Relaxation rate of a birth–death process with mate-limited reproduction

A count n = 0, 1, 2, … rises by one at rate b(n) = 16(n + 1)/(n + 4) + 0.25n²/(n + 6) (saturable gain + mate-limited reproduction) and falls by one at rate d(n) = 4n (decay). Bound the generator's gap Δ, with no cut-off on n.

Bounds are rounded outwards (lower ones down, upper ones up), and the constant B in Hardy's inequality is rounded up. Percentages come from the printed bounds.

For any observable f, the differences f(n+1) − f(n) decay under a tridiagonal matrix whose row n is −d(n), a(n) = b(n) + d(n+1), −b(n+1). Constants drop out, so its lowest level is Δ. A positive trial vector with successive ratios v(n) gives Chen's Barta-type bound Δ ≥ inf κ(n), κ = a(n) − d(n)/v(n−1) − b(n+1)v(n).
With v = 1, κ = (15n⁴ + 330n³ + 2529n² + 7398n + 5256)/[4(n + 7)(n + 5)(n + 6)(n + 4)], and runs 219/140, 647/280, 153/56, 419/140, 3.17, 542/165, …. Its least value is at n = 0, so Δ ≥ 219/140.

From π(n+1)/π(n) = b(n)/d(n+1), the equilibrium π runs 0.252, 0.252, 0.203, 0.137, 0.081, 0.042, 0.020, 0.0084, 0.0033, …, with median 1. Hardy's inequality gives Δ ≥ 1/(4B), where B is the largest product of a tail's probability and the resistance Σ1/(πb) between it and the median. From the unrounded π, the largest on each side are 1/b(0) = 1/4 for n = 0 and 0.2930 × 1.223 for n ≥ 3. So Δ ≥ 1/(4 × 0.359) ≥ 0.696.

To force κ ≥ x, take p(n) = b(n+1)v(n) from the pivots p(n) = a(n) − x − b(n)d(n)/p(n−1). Long values of b, d and a are shown to five digits, but used unrounded:
n | b | d | a | p at x = 2.54, rounded down | at 2.56, up
0 | 4 | 0 | 8 | 5.46 | 5.44
1 | 901/140 | 4 | 2021/140 | 7.18 | 7.144
2 | 8.125 | 8 | 20.125 | 8.532 | 8.467
3 | 263/28 | 12 | 711/28 | 9.642 | 9.521
4 | 10.4 | 16 | 30.4 | 10.6 | 10.37
5 | 1483/132 | 20 | 4651/132 | 11.49 | 11.01
6 | 11.95 | 24 | 39.95 | 12.44 | 11.35
7 | 7195/572 | 28 | 44.579 | 13.72 | 10.99
8 | 92/7 | 32 | 344/7 | – | 8.315
9 | 3551/260 | 36 | 53.658 | – | −8.033
As p(7) ≥ b(8), continue with v = 1. Then κ(8 + j) − 2.54 ≥ (121j⁴ + 6534j³ + 128111j² + 1065954j + 3096360)/[100(j + 12)(j + 14)(j + 15)(j + 13)] ≥ 0, so Δ ≥ 2.54. The pivot −8.033 shows that a finite block has a level at or below 2.56, so Δ ≤ 2.56.

The same two tests, with x optimized:
pivots kept | tail v | Δ ≥ | Δ ≤ | width over the best upper bound | seconds
2 | 1 | 2.01 | 5.21 | 126% | 0.2
4 | 1 | 2.40 | 3.35 | 37% | 0.2
6 | 1 | 2.521 | 2.77 | 9.8% | 0.1
9 | 1 | 2.5479 | 2.569 | 0.83% | 0.2
11 | 1 | 2.54916 | 2.5520 | 0.11% | 0.1
13 | 1 | 2.54929 | 2.54958 | 0.011% | 0.2
15 | 1 | 2.54930 | 2.54933 | 0.0012% | 0.2

So 2.54930 ≤ Δ ≤ 2.54933, a width of 0.0012% of the upper bound. Hardy reaches 27% of that bound, and v = 1 reaches 61%. The test function n has ⟨b⟩/Var n ≈ 7.29/2.81, about 1.02 times that bound (uncertified).